Cutting a C₂₁H₁₅ anion with four hexagons into fragments: lower bounds in the Hubbard model

The neutral parent is C₂₁H₁₅, with the SMILES [CH2]C=C1C=CC2=C3C(=CC4=CC=CC(C=C)=C42)C=CC=C13. Its 21 carbons, numbered in that order, have one π orbital each, and the 24 bonds are 1–2–…–16, 18–19–20–21, 3–21, 6–17, 7–21, 8–18, 10–17 and 14–17. The Hamiltonian is H = −t Σ hᵢⱼ + U Σ nᵢ↑nᵢ↓, where hᵢⱼ = Σσ (c†ᵢσ cⱼσ + h.c.) hops along a bond. Here t = 1 and U = 3, so energies are in units of t.

We bound E₀, the lowest energy of this finite lattice model with 22 π electrons, using interacting pieces of at most six atoms.

Bounds are rounded outwards (lower ones down, upper ones up), unless marked “about”. Gaps and percentages come from the printed numbers.

From above, the best determinant found, which breaks spin symmetry with |n↑ − n↓| up to 0.77, gives −11.720 and a matrix-product state of bond dimension 300 gives E₀ ≤ −14.276, with a hopping energy of −25.5. For a lower bound, put xᵢ = nᵢ − 1 and qᵢ = xᵢ²/2. Since Σxᵢ = 1, the on-site terms equal 3Σqᵢ + 1.5, and any multiple μ(Σxᵢ − 1) can be subtracted. If H is cut into pieces, E₀ is at least the sum of their lowest eigenvalues, each taken over all electron numbers N and spins S (Anderson's bound).

Start with the bonds. Each term is shared equally among those of the 24 pieces that contain it. Here μ = 1.8, which leaves a constant of 3.3. Like pieces share a row.

piece | how many | N, S | energy ≥
−h₁₂ + 3q₁ + 1.5q₂ − 1.8x₁ − 0.9x₂ | 2 | 2, 0 | −1.232
−h₂₃ + 1.5q₂ + q₃ − 0.9x₂ − 0.6x₃ | 10 | 2, 0 | −1.482
−h₃,₂₁ + q₃ + q₂₁ − 0.6(x₃ + x₂₁) | 7 | 2, 0 | −1.562
−h₄₅ + 1.5(q₄ + q₅) − 0.9(x₄ + x₅) | 5 | 2, 0 | −1.387

So E₀ ≥ 3.3 − 2×1.232 − 10×1.482 − 7×1.562 − 5×1.387 = −31.853. The pieces' ground states disagree: ⟨q₂⟩ is 0.144 in {1, 2} but 0.179 in {2, 3} (the trial state has 0.135). Moving a little of a term to the piece where it contributes the higher energy raises the sum.

The next table tunes the shares, then adds a free-electron piece that spans the whole graph (its minimum is −Σ|one-electron levels|), and then lets overlapping pieces trade terms Sᵢ·Sⱼ, xᵢxⱼ and longer hops that cancel in the sum. Each entry has its own tuned μ. A piece that lies inside a larger one is dropped. A linking piece is a bond that those rings miss, with its neighbours if that makes at most six.

pieces | how many | atoms in each | equal | tuned | free piece | trades | gap/hopping energy | seconds
bonds | 24 | 2 | −31.84 | −31.65 | −21.92 | −21.92 | 30% | 5.7
stars (an atom and its neighbours) | 19 | 3–4 | −18.89 | −17.20 | −17.20 | −17.02 | 11% | 9.5
connected triples | 35 | 3 | −21.51 | −20.11 | −18.68 | −18.42 | 16% | 20
hexagons with linking pieces | 6 | 5–6 | −17.68 | −17.29 | −16.79 | −16.47 | 8.6% | 24
connected sets of four | 61 | 4 | −21.62 | −16.89 | −16.89 | −16.40 | 8.3% | 180
bonds with all their neighbours | 22 | 4–6 | −18.96 | −16.48 | −16.48 | −15.72 | 5.7% | 120

For the bonds with all their neighbours, the three steps remove 53%, 0% and 16% of the equal shares' gap. The connected sets of four end above the hexagons with linking pieces, although the latter have up to six atoms. Without the free piece, the tuned bonds do worse than simply dropping U, which gives about −28.50.

Here is a whole certificate on the hexagons with linking pieces, with the shares from the column “free piece” rounded. Here μ = 0.9, which leaves a constant of 2.4. A piece's slack is its mean in the trial state less its bound.

piece | copies | N, S | energy ≥ | slack
−(h₁₂ + h₂₃) − 0.5h₃₄ − 0.4h₃,₂₁ + 3(q₁ + q₂) + 2.3q₃ + 0.5q₄ + 0.6q₂₁ − 0.9(x₁ + x₂) − 0.5x₃ − 0.1(x₄ + x₂₁) | 1 | 5, 1/2 | −2.189 | 0.217
−0.5h₃₄ − 0.3(h₃,₂₁ + h₆₇) − h₄₅ − 0.7h₅₆ − 0.2h₇,₂₁ + 0.7q₃ + 2.5q₄ + 3q₅ + 1.7q₆ + 0.8(q₇ + q₂₁) − 0.4x₃ − 0.8x₄ − 0.9x₅ − 0.5x₆ − 0.2x₇ − 0.3x₂₁ | 1 | 6, 0 | −2.225 | 0.338
−0.3(h₆₇ + h₇₈ + h₁₀,₁₇) − 0.4h₆,₁₇ − 0.6(h₈₉ + h₉,₁₀) + 1.3(q₆ + q₈ + q₁₀) + 0.9q₇ + 3q₉ + 1.2q₁₇ − 0.4(x₆ + x₁₀ + x₁₇) − 0.2x₇ − 0.3x₈ − 0.9x₉ | 1 | 6, 0 | −1.709 | 0.550
−0.3h₇₈ − 0.4h₇,₂₁ − 0.7(h₈,₁₈ + h₂₀,₂₁) − (h₁₈,₁₉ + h₁₉,₂₀) + 1.3q₇ + 1.7q₈ + 3(q₁₈ + q₁₉ + q₂₀) + 1.6q₂₁ − 0.5(x₇ + x₂₁) − 0.6x₈ − 0.9(x₁₈ + x₁₉ + x₂₀) | 1 | 7, 1/2 | −2.930 | 0.379
−0.7h₁₀,₁₁ − 0.3(h₁₀,₁₇ + h₁₄,₁₇) − (h₁₁,₁₂ + h₁₂,₁₃) − 0.5h₁₃,₁₄ + 1.7q₁₀ + 3(q₁₁ + q₁₂) + 2.6q₁₃ + 0.9q₁₄ + 1.2q₁₇ − 0.5(x₁₀ + x₁₄) − 0.9(x₁₁ + x₁₂) − 0.8x₁₃ − 0.4x₁₇ | 1 | 7, 1/2 | −2.779 | 0.385
−0.4(h₁₃,₁₄ + h₁₄,₁₇) − 0.9h₁₄,₁₅ − h₁₅,₁₆ + 0.4q₁₃ + 2.1q₁₄ + 3(q₁₅ + q₁₆) + 0.6q₁₇ − 0.1(x₁₃ + x₁₇) − 0.4x₁₄ − 0.9(x₁₅ + x₁₆) | 1 | 5, 1/2 | −2.013 | 0.185
−0.3(h₃,₂₁ + h₅₆ + h₈,₁₈ + h₁₀,₁₁ + h₁₄,₁₇ + h₂₀,₂₁) − 0.4(h₆₇ + h₇₈ + h₇,₂₁ + h₈₉ + h₉,₁₀ + h₁₀,₁₇) − 0.6h₆,₁₇ − 0.1(h₁₃,₁₄ + h₁₄,₁₅) | 1 | free | −5.488 | 0.602

So E₀ ≥ 2.4 − 2.189 − 2.225 − 1.709 − 2.930 − 2.779 − 2.013 − 5.488 = −16.933. The slacks add up to 2.656, which is this certificate's gap up to rounding, and 23% of that lies in the free piece. The best entry in the table of all the cuts gives −15.72 ≤ E₀ ≤ −14.276.